Bounds on the charge gap of an acyclic C₁₁H₁₃ radical in the Pariser–Parr–Pople model

The molecule is C₁₁H₁₃, with the SMILES [CH2]C=C(C=C)C=CC(=C)C=C. Its 11 carbons, numbered in that order, have one π orbital each, and the 10 bonds are 1–2–3–4–5, 6–7–8–9, 10–11, 3–6 and 8–10. The Hamiltonian is H = −t Σ hᵢⱼ + U Σ nᵢ↑nᵢ↓ + Σ Vᵢⱼ(nᵢ − 1)(nⱼ − 1), where hᵢⱼ = Σσ (c†ᵢσ cⱼσ + h.c.) hops along a bond. Here t = 2.4 eV and U = 11.26 eV. The geometry is idealized as flat, with bonds of 1.4 Å and 120° angles; 1–2–3–4, 6–3–4–5, 2–3–6–7, 3–6–7–8, 6–7–8–10 and 7–8–10–11 are trans. The last sum has each pair of atoms once. At r Å apart, Vᵢⱼ is Ohno's form U/√(1 + (Ur/14.4)²) rounded to 0.01 eV, which at the shortest distances gives 7.59 eV at 1.40 Å, 5.25 eV at 2.425 Å and 4.68 eV at 2.80 Å.

E(N) is the lowest energy of this finite lattice model with N π electrons and any spin. We bound Δ = E(12) + E(10) − 2E(11), the model's ionization energy less its electron affinity.

Bounds are rounded outwards (lower ones down, upper ones up). Differences and percentages come from the printed numbers.

The Hückel levels are ±5.0212, ±4.3425, ±2.4000 (twice), ±1.4176 and 0 eV, so 11 free electrons leave an open shell, with one in the orbital at 0 eV. Atom by atom, the frontier orbital is (0.45, 0, −0.45, 0, 0.45, 0, 0.45, 0, −0.45, 0, 0) at 0 eV. The interaction alone is least for occupations such as 11111111110, 11111111111 and 21111111111, with 10, 11 and 12 electrons. The graph is bipartite, so particle–hole symmetry gives E(12) = E(10) + 11.26 eV.

energy | N = 10 | N = 11 | N = 12 | second difference
free electrons | −31.1626 | −31.1626 | −31.1626 | 0.0000
least interaction energy | 0 | 0 | 11.26 | 11.26
best determinant found (upper bounds) | −23.010 | −20.438 | −11.750 | 6.116
Lanczos vector (upper bounds) | −24.545 | −21.939 | −13.285 | 6.048

The Lanczos vectors have spins 0, 1/2 and 0. To prove Δ > 0, lower bounds on E(10) and E(12) must add up to more than 2×(−21.939) = −43.878 eV. For each N we minimize ⟨H⟩ over moments for which ⟨A†B⟩ is a positive semidefinite matrix and ⟨A†(Σnᵢ − N)⟩ = 0, and verify the dual solution in interval arithmetic. For N = 11 every multiplet has a member with total Sᶻ = ½, so that is fixed too. Rung 0 draws A and B from 1, cᵢσ, nᵢ, nᵢ↑nᵢ↓, cᵢ↑cᵢ↓ and the spins Sᵢ, and each later rung adds a family, all together with adjoints, spin-rotated images and i ↔ j.

rung | added | most moments | seconds | E(10) ≥ | E(11) ≥ | E(12) ≥ | Δ ≥ | Δ ≤
0 | – | 462 | 0.6 | −32.874 | −31.163 | −21.614 | −10.610 | 24.496
1 | nᵢ↓cᵢ↑ on the 11 atoms | 627 | 0.9 | −28.884 | −25.687 | −17.624 | −2.630 | 13.544
2 | c†ᵢσ cⱼσ′ and cᵢσ cⱼσ′ on the 10 bonds | 1427 | 7.0 | −25.900 | −22.794 | −14.640 | 3.338 | 7.758
3 | Sᶻᵢcⱼ↑ + S⁻ᵢcⱼ↓ on the 10 bonds | 1923 | 13 | −25.595 | −22.557 | −14.335 | 3.948 | 7.284
4 | nᵢcⱼ↑ on the 10 bonds | 2702 | 43 | −25.299 | −22.374 | −14.039 | 4.540 | 6.918
5 | c†ⱼ↓cᵢ↑cᵢ↓ on the 10 bonds | 3753 | 86 | −25.144 | −22.292 | −13.883 | 4.851 | 6.754

Rung 2 is the first to prove Δ > 0. By the last, 11 electrons are favoured over both 10 and 12 for every chemical potential between −21.939 + 25.144 = 3.205 and −13.883 + 21.939 = 8.056 eV. The last brackets on the three energies are 0.599, 0.353 and 0.598 eV wide, which makes that on Δ 1.903 eV wide, or 31% of the trial states' |Δ|.

Rung 4 gives these bounds when it is told less about the sector.

rung 4 with | E(10) ≥ | E(11) ≥ | E(12) ≥ | Δ ≥ | Δ ≤
no condition on Sᶻ | −25.299 | −22.503 | −14.039 | 4.540 | 7.176
only ⟨Σnᵢ⟩ = N | −25.300 | −22.503 | −14.040 | 4.538 | 7.176

These are some of the last rung's uncertified moments, with the trial states' in brackets.

moment | N = 10 | N = 11 | N = 12
⟨n₁⟩ | 0.812 (0.778) | 1.000 (1.000) | 1.188 (1.222)
⟨n₂⟩ | 1.013 (1.041) | 1.000 (1.000) | 0.987 (0.959)
⟨n₃⟩ | 0.829 (0.756) | 1.000 (1.000) | 1.171 (1.244)
⟨n₄⟩ | 1.021 (1.048) | 1.000 (1.000) | 0.979 (0.952)
⟨n₅⟩ | 0.795 (0.766) | 1.000 (1.000) | 1.205 (1.234)
⟨n₆⟩ | 1.002 (1.059) | 1.000 (1.000) | 0.998 (0.941)
⟨n₇⟩ | 0.846 (0.765) | 1.000 (1.000) | 1.154 (1.235)
Σ⟨nᵢ↑nᵢ↓⟩ | 1.571 (1.700) | 1.847 (1.883) | 2.571 (2.700)

For the plain Hubbard model on the same graph, in units of t, rung 3 gives:

model | E(10) | E(11) | E(12) | Δ ≥ | trial Δ | Δ ≤
Hubbard, U = 1t | [−10.982, −10.918] | [−10.583, −10.525] | [−9.982, −9.918] | 0.086 | 0.214 | 0.330
Hubbard, U = 2t | [−9.482, −9.291] | [−8.695, −8.546] | [−7.482, −7.291] | 0.128 | 0.510 | 0.808
Hubbard, U = 4t | [−7.520, −7.082] | [−6.109, −5.845] | [−3.520, −3.082] | 0.650 | 1.526 | 2.054